Ising star of five spins with a mode that stretches one bond and shortens another

With Pauli matrices X, Y, Z, and no cut-off on the quanta, whose energy is the unit,
H = h + a†a + gV(a + a†), g = 0.5,
h = X₁ + X₂ + X₃ + X₄ + X₅ − 0.25(Z₁Z₂ + Z₁Z₃ + Z₁Z₄ + Z₁Z₅),
V = Z₁Z₃ − Z₁Z₄.
Enclose the lowest energy E.

Bounds are rounded outwards (lower ones down, upper ones up). Gaps come from the printed numbers.

h has the lowest level −5.063. With |A|² = A†A, dropping |a + gV|² leaves h − 0.25V² ≥ −5.614, where
V² = 2 − 2Z₃Z₄.
The bound ignores the commutators
C = [h, V] = −2i(Y₁Z₃ + Z₁Y₃ − Y₁Z₄ − Z₁Y₄),
D = [V, C] = −8X₁ − 4(X₃ + X₄) + 8X₁Z₃Z₄,
C†C = 16 + 8(X₁X₃ + X₁X₄ − Y₃Y₄ − Z₃Z₄).

Eigenstates have ⟨[H, Va]⟩ = ⟨(C − V)a − gV²⟩ = 0. Adding cg times this and its adjoint turns the square into |a + g(1 − c)V − gcC|², and leaves h − g²[(1 + c²)V² − c(1 − c)D + c²C†C]. Its lowest level, a lower bound on E for any c, is at least −5.430 at c = 0.05, −5.313 at 0.1, −5.261 at 0.15, −5.273 at 0.2 and −5.350 at 0.25 (near the best of eleven values tried, 9 ms in all). For c = 0.15 the operator is
h − 0.255625V² + 0.031875D − 0.005625C†C = −0.60125 + 0.745X₁ + X₂ + X₅ + 0.8725(X₃ + X₄) − 0.25(Z₁Z₂ + Z₁Z₃ + Z₁Z₄ + Z₁Z₅) − 0.045(X₁X₃ + X₁X₄ − Y₃Y₄) + 0.55625Z₃Z₄ + 0.255X₁Z₃Z₄.

The adiabatic bound works with the coordinate q = (a + a†)/2 instead. The zero-point energy of an oscillator of frequency κ gives a†a ≥ (1 − κ²)q² − (1 − κ)/2, and what is left can be minimized at each q. The lowest level of h + qV is concave in q, so it lies above its chords, and its slope is at most 2 in size. At q = 0, ±0.2, …, ±1.2 it is at least −5.063, −5.083, −5.142, −5.241, −5.378, −5.552, −5.761. With κ = 0.6 the worst piece is −5.063 − 0.1q + 0.64q² − 0.2, at q ≈ 0.078, so E ≥ −5.267. A finer and wider grid gives −5.214 at κ = 0.7, and a coherent state at q = 0 gives E ≤ −5.062.

Ritz gives −5.161 with 1 quantum, −5.1757 with 2 and −5.178560 with 4. From below, E ≥ x if every 32×32 pivot Fₙ = h + n − x − (n + 1)g²VFₙ₊₁⁻¹V is positive, where a completed square shows Fₙ ≥ n/2 for large n. With that and Ritz at 17 quanta, E is in [−5.1786098, −5.1786097] (40 ms). Relative to the shift from h's level (≈ 0.116) the gaps are 375% (square), 71% (commutator) and 31% (adiabatic).

uncertified means | h | V² | D | C†C
lowest level at c = 0 | −5.00 | 2.45 | 17.39 | 31.18
at c = 0.15 | −5.04 | 2.24 | 16.63 | 31.37
Ritz state, with ⟨a†a⟩ ≈ 0.047 | −4.95 | 2.13 | 15.25 | 31.48

As g varies, with the lower bounds on the left:
g | square | commutator (c) | adiabatic (κ) | E | coherent state
0.125 | −5.094 | −5.075 (0.15) | −5.073 (0.98) | [−5.070, −5.069] | −5.062
0.25 | −5.189 | −5.109 (0.15) | −5.098 (0.93) | [−5.089, −5.088] | −5.062
0.375 | −5.358 | −5.169 (0.15) | −5.139 (0.85) | [−5.124, −5.123] | −5.062
0.5 | −5.614 | −5.261 (0.15) | −5.214 (0.7) | [−5.179, −5.178] | −5.062
0.75 | −6.463 | −5.573 (0.15) | −5.576 (0.2) | [−5.429, −5.428] | −5.130
1 | −7.866 | −6.912 (0.1) | −6.927 (0.05) | [−6.489, −6.488] | −6.442